Bazley against Temple for masses 1, 1 and 20 and charges −1, −1 and 3

In the 3D continuum (ħ = 1), three particles with masses 1, 1 and 20 and charges −1, −1 and 3 have
H = p₁²/2 + p₂²/2 + p₃²/40 + 1/r₁₂ − 3/r₁₃ − 3/r₂₃.
E is the bottom of the spectrum at zero total momentum, with no exchange symmetry imposed.

Final and intermediate bounds are rounded outwards (lower ones down, upper ones up). Gaps come from the printed bounds.

1. Bazley's projection. Dropping p₃²/40 leaves the masses 1 and 1 around a fixed centre. Without 1/r₁₂ the ground state is exp(−3r₁₃ − 3r₂₃), at −9/2 − 9/2 = −9, and the next level is 27/8 higher. That alone gives E ≥ −9. The bare ground state has ⟨r₁₂⟩ = 35/(16·3) = 35/48, so by Cauchy–Schwarz 1/r₁₂ is at least 1/(35/48) times its projector. That lifts this one state and leaves the next level where it is.
E ≥ −9 + min(1/(35/48), 27/8) = −267/35 ≥ −7.629. It also shows that H's second level is at least −5.625.

2. Unscreened exponents. For ψ = exp(−2.86r₁₃ − 2.86r₂₃),
Hψ/ψ = −8.58858 + 0.003/r₁₃ + 0.003/r₂₃ + 1/r₁₂ − 0.40898·cos θ, with θ the angle at 3.
1/r₁₃ has mean and standard deviation 2.86, and 1/r₂₃ has 2.86; cos θ has mean 0 and variance 1/3. These are independent.
⟨1/r₁₂⟩ = 5·2.86/8 = 1.7875
⟨1/r₁₂²⟩ = 2·2.86²/3 ≈ 5.45307, so Var(1/r₁₂) ≈ 2.2579
⟨1/(r₁₂r₁₃)⟩ = ⟨1/(r₁₂r₂₃)⟩ = 3·2.86²/4 = 6.1347, so each covariance is about 1.0225
⟨cos θ/r₁₂⟩ = 2.86/8 = 0.3575
H's mean is −8.58858 + 0.003·2.86 + 0.003·2.86 + 1.7875, between −6.784 and −6.783, so E ≤ −6.783. Its variance, about (0.003·2.86)² + (0.003·2.86)² + 0.40898²/3 + 2.2579 + 0.006·1.0225 + 0.006·1.0225 − 0.81796·0.3575, is at most 2.034.
Temple's inequality, mean − variance/(second level − mean), gives E ≥ −6.784 − 2.034/(6.783 − 5.625) ≥ −8.541.

3. Screened exponents. For ψ = exp(−2.6r₁₃ − 2.6r₂₃),
Hψ/ψ = −7.098 − 0.27/r₁₃ − 0.27/r₂₃ + 1/r₁₂ − 0.338·cos θ.
1/r₁₃ has mean and standard deviation 2.6, and 1/r₂₃ has 2.6.
⟨1/r₁₂⟩ = 5·2.6/8 = 1.625
⟨1/r₁₂²⟩ = 2·2.6²/3 ≈ 4.50667, so Var(1/r₁₂) ≈ 1.8660
⟨1/(r₁₂r₁₃)⟩ = ⟨1/(r₁₂r₂₃)⟩ = 3·2.6²/4 = 5.07, so each covariance is about 0.845
⟨cos θ/r₁₂⟩ = 2.6/8 = 0.325
H's mean is −7.098 − 0.27·2.6 − 0.27·2.6 + 1.625, or −6.877, so E ≤ −6.877. Its variance, about (0.27·2.6)² + (0.27·2.6)² + 0.338²/3 + 1.8660 − 0.54·0.845 − 0.54·0.845 − 0.676·0.325, is at most 1.758.
Temple's inequality gives E ≥ −6.877 − 1.758/(6.877 − 5.625) ≥ −8.282.

4. Retuned exponents, aimed at Temple's bound. For ψ = exp(−2.7r₁₃ − 2.7r₂₃),
Hψ/ψ = −7.6545 − 0.165/r₁₃ − 0.165/r₂₃ + 1/r₁₂ − 0.3645·cos θ.
1/r₁₃ has mean and standard deviation 2.7, and 1/r₂₃ has 2.7.
⟨1/r₁₂⟩ = 5·2.7/8 = 1.6875
⟨1/r₁₂²⟩ = 2·2.7²/3 = 4.86, so Var(1/r₁₂) ≈ 2.0123
⟨1/(r₁₂r₁₃)⟩ = ⟨1/(r₁₂r₂₃)⟩ = 3·2.7²/4 = 5.4675, so each covariance is about 0.91125
⟨cos θ/r₁₂⟩ = 2.7/8 = 0.3375
H's mean is −7.6545 − 0.165·2.7 − 0.165·2.7 + 1.6875, or −6.858, so E ≤ −6.858. Its variance, about (0.165·2.7)² + (0.165·2.7)² + 0.3645²/3 + 2.0123 − 0.33·0.91125 − 0.33·0.91125 − 0.729·0.3375, is at most 1.607.
Temple's inequality gives E ≥ −6.858 − 1.607/(6.858 − 5.625) ≥ −8.162.

Result: −7.629 ≤ E ≤ −6.877. Relative to the trial state's total binding, 6.877, the gaps are 30.9% (no repulsion), 10.9% (Bazley), 24.2% (Temple, unscreened exponents), 20.4% (Temple, screened exponents) and 18.7% (Temple, retuned exponents). A large basis gives −6.923 (uncertified), 0.706 above the lower bound and 0.046 below the upper. By Eckart's inequality, the ground state's weight in exp(−2.6r₁₃ − 2.6r₂₃) is at least (6.877 − 5.625)/(7.629 − 5.625) ≥ 0.62.

Second case. Three particles with masses 1, 1 and 50 and charges −1, −1 and 3 have
H = p₁²/2 + p₂²/2 + p₃²/100 + 1/r₁₂ − 3/r₁₃ − 3/r₂₃.

1. Bazley's projection. Dropping p₃²/100 leaves the masses 1 and 1 around a fixed centre. Without 1/r₁₂ the ground state is exp(−3r₁₃ − 3r₂₃), at −9/2 − 9/2 = −9, and the next level is 27/8 higher. That alone gives E ≥ −9. The bare ground state has ⟨r₁₂⟩ = 35/(16·3) = 35/48, so by Cauchy–Schwarz 1/r₁₂ is at least 1/(35/48) times its projector.
E ≥ −9 + min(1/(35/48), 27/8) = −267/35 ≥ −7.629. It also shows that H's second level is at least −5.625.

2. Unscreened exponents. For ψ = exp(−2.94r₁₃ − 2.94r₂₃),
Hψ/ψ = −8.816472 − 0.0012/r₁₃ − 0.0012/r₂₃ + 1/r₁₂ − 0.172872·cos θ, with θ the angle at 3.
1/r₁₃ has mean and standard deviation 2.94, and 1/r₂₃ has 2.94; cos θ has mean 0 and variance 1/3. These are independent.
⟨1/r₁₂⟩ = 5·2.94/8 = 1.8375
⟨1/r₁₂²⟩ = 2·2.94²/3 = 5.7624, so Var(1/r₁₂) ≈ 2.3860
⟨1/(r₁₂r₁₃)⟩ = ⟨1/(r₁₂r₂₃)⟩ = 3·2.94²/4 = 6.4827, so each covariance is about 1.0805
⟨cos θ/r₁₂⟩ = 2.94/8 = 0.3675
H's mean is −8.816472 − 0.0012·2.94 − 0.0012·2.94 + 1.8375, between −6.987 and −6.986, so E ≤ −6.986. Its variance, about (0.0012·2.94)² + (0.0012·2.94)² + 0.172872²/3 + 2.3860 − 0.0024·1.0805 − 0.0024·1.0805 − 0.345744·0.3675, is at most 2.264.
Temple's inequality, mean − variance/(second level − mean), gives E ≥ −6.987 − 2.264/(6.986 − 5.625) ≥ −8.651.

3. Screened exponents. For ψ = exp(−2.6r₁₃ − 2.6r₂₃),
Hψ/ψ = −6.8952 − 0.348/r₁₃ − 0.348/r₂₃ + 1/r₁₂ − 0.1352·cos θ.
1/r₁₃ has mean and standard deviation 2.6, and 1/r₂₃ has 2.6.
⟨1/r₁₂⟩ = 5·2.6/8 = 1.625
⟨1/r₁₂²⟩ = 2·2.6²/3 ≈ 4.50667, so Var(1/r₁₂) ≈ 1.8660
⟨1/(r₁₂r₁₃)⟩ = ⟨1/(r₁₂r₂₃)⟩ = 3·2.6²/4 = 5.07, so each covariance is about 0.845
⟨cos θ/r₁₂⟩ = 2.6/8 = 0.325
H's mean is −6.8952 − 0.348·2.6 − 0.348·2.6 + 1.625, between −7.080 and −7.079, so E ≤ −7.079. Its variance, about (0.348·2.6)² + (0.348·2.6)² + 0.1352²/3 + 1.8660 − 0.696·0.845 − 0.696·0.845 − 0.2704·0.325, is at most 2.246.
Temple's inequality gives E ≥ −7.080 − 2.246/(7.079 − 5.625) ≥ −8.625.

4. Retuned exponents, aimed at Temple's bound. For ψ = exp(−2.78r₁₃ − 2.78r₂₃),
Hψ/ψ = −7.882968 − 0.1644/r₁₃ − 0.1644/r₂₃ + 1/r₁₂ − 0.154568·cos θ.
1/r₁₃ has mean and standard deviation 2.78, and 1/r₂₃ has 2.78.
⟨1/r₁₂⟩ = 5·2.78/8 = 1.7375
⟨1/r₁₂²⟩ = 2·2.78²/3 ≈ 5.15227, so Var(1/r₁₂) ≈ 2.1334
⟨1/(r₁₂r₁₃)⟩ = ⟨1/(r₁₂r₂₃)⟩ = 3·2.78²/4 = 5.7963, so each covariance is about 0.96605
⟨cos θ/r₁₂⟩ = 2.78/8 = 0.3475
H's mean is −7.882968 − 0.1644·2.78 − 0.1644·2.78 + 1.7375, between −7.060 and −7.059, so E ≤ −7.059. Its variance, about (0.1644·2.78)² + (0.1644·2.78)² + 0.154568²/3 + 2.1334 − 0.3288·0.96605 − 0.3288·0.96605 − 0.309136·0.3475, is at most 1.817.
Temple's inequality gives E ≥ −7.060 − 1.817/(7.059 − 5.625) ≥ −8.328.

Result: −7.629 ≤ E ≤ −7.079. Relative to the trial state's total binding, 7.079, the gaps are 27.1% (no repulsion), 7.8% (Bazley), 22.2% (Temple, unscreened exponents), 21.8% (Temple, screened exponents) and 17.6% (Temple, retuned exponents). A large basis gives −7.132 (uncertified). By Eckart's inequality, the ground state's weight in exp(−2.6r₁₃ − 2.6r₂₃) is at least (7.079 − 5.625)/(7.629 − 5.625) ≥ 0.72.

Third case. Three particles with masses 1, 1 and 200 and charges −1, −1 and 3 have
H = p₁²/2 + p₂²/2 + p₃²/400 + 1/r₁₂ − 3/r₁₃ − 3/r₂₃.

1. Bazley's projection. Dropping p₃²/400 leaves the masses 1 and 1 around a fixed centre. Without 1/r₁₂ the ground state is exp(−3r₁₃ − 3r₂₃), at −9/2 − 9/2 = −9, and the next level is 27/8 higher. That alone gives E ≥ −9. The bare ground state has ⟨r₁₂⟩ = 35/(16·3) = 35/48, so by Cauchy–Schwarz 1/r₁₂ is at least 1/(35/48) times its projector.
E ≥ −9 + min(1/(35/48), 27/8) = −267/35 ≥ −7.629. It also shows that H's second level is at least −5.625.

2. Unscreened exponents. For ψ = exp(−2.99r₁₃ − 2.99r₂₃),
Hψ/ψ = −8.9848005 + 0.00495/r₁₃ + 0.00495/r₂₃ + 1/r₁₂ − 0.0447005·cos θ, with θ the angle at 3.
1/r₁₃ has mean and standard deviation 2.99, and 1/r₂₃ has 2.99; cos θ has mean 0 and variance 1/3. These are independent.
⟨1/r₁₂⟩ = 5·2.99/8 = 1.86875
⟨1/r₁₂²⟩ = 2·2.99²/3 ≈ 5.96007, so Var(1/r₁₂) ≈ 2.4678
⟨1/(r₁₂r₁₃)⟩ = ⟨1/(r₁₂r₂₃)⟩ = 3·2.99²/4 ≈ 6.70508, so each covariance is about 1.1175
⟨cos θ/r₁₂⟩ = 2.99/8 = 0.37375
H's mean is −8.9848005 + 0.00495·2.99 + 0.00495·2.99 + 1.86875, between −7.087 and −7.086, so E ≤ −7.086. Its variance, about (0.00495·2.99)² + (0.00495·2.99)² + 0.0447005²/3 + 2.4678 + 0.0099·1.1175 + 0.0099·1.1175 − 0.089401·0.37375, is at most 2.458.
Temple's inequality, mean − variance/(second level − mean), gives E ≥ −7.087 − 2.458/(7.086 − 5.625) ≥ −8.770.

3. Screened exponents. For ψ = exp(−2.7r₁₃ − 2.7r₂₃),
Hψ/ψ = −7.32645 − 0.2865/r₁₃ − 0.2865/r₂₃ + 1/r₁₂ − 0.03645·cos θ.
1/r₁₃ has mean and standard deviation 2.7, and 1/r₂₃ has 2.7.
⟨1/r₁₂⟩ = 5·2.7/8 = 1.6875
⟨1/r₁₂²⟩ = 2·2.7²/3 = 4.86, so Var(1/r₁₂) ≈ 2.0123
⟨1/(r₁₂r₁₃)⟩ = ⟨1/(r₁₂r₂₃)⟩ = 3·2.7²/4 = 5.4675, so each covariance is about 0.91125
⟨cos θ/r₁₂⟩ = 2.7/8 = 0.3375
H's mean is −7.32645 − 0.2865·2.7 − 0.2865·2.7 + 1.6875, between −7.187 and −7.186, so E ≤ −7.186. Its variance, about (0.2865·2.7)² + (0.2865·2.7)² + 0.03645²/3 + 2.0123 − 0.573·0.91125 − 0.573·0.91125 − 0.0729·0.3375, is at most 2.141.
Temple's inequality gives E ≥ −7.187 − 2.141/(7.186 − 5.625) ≥ −8.559.

4. Retuned exponents, aimed at Temple's bound. For ψ = exp(−2.82r₁₃ − 2.82r₂₃),
Hψ/ψ = −7.992162 − 0.1659/r₁₃ − 0.1659/r₂₃ + 1/r₁₂ − 0.039762·cos θ.
1/r₁₃ has mean and standard deviation 2.82, and 1/r₂₃ has 2.82.
⟨1/r₁₂⟩ = 5·2.82/8 = 1.7625
⟨1/r₁₂²⟩ = 2·2.82²/3 = 5.3016, so Var(1/r₁₂) ≈ 2.1952
⟨1/(r₁₂r₁₃)⟩ = ⟨1/(r₁₂r₂₃)⟩ = 3·2.82²/4 = 5.9643, so each covariance is about 0.99405
⟨cos θ/r₁₂⟩ = 2.82/8 = 0.3525
H's mean is −7.992162 − 0.1659·2.82 − 0.1659·2.82 + 1.7625, between −7.166 and −7.165, so E ≤ −7.165. Its variance, about (0.1659·2.82)² + (0.1659·2.82)² + 0.039762²/3 + 2.1952 − 0.3318·0.99405 − 0.3318·0.99405 − 0.079524·0.3525, is at most 1.946.
Temple's inequality gives E ≥ −7.166 − 1.946/(7.165 − 5.625) ≥ −8.430.

Result: −7.629 ≤ E ≤ −7.186. Relative to the trial state's total binding, 7.186, the gaps are 25.2% (no repulsion), 6.2% (Bazley), 22.0% (Temple, unscreened exponents), 19.1% (Temple, screened exponents) and 17.3% (Temple, retuned exponents). A large basis gives −7.242 (uncertified). By Eckart's inequality, the ground state's weight in exp(−2.7r₁₃ − 2.7r₂₃) is at least (7.186 − 5.625)/(7.629 − 5.625) ≥ 0.77.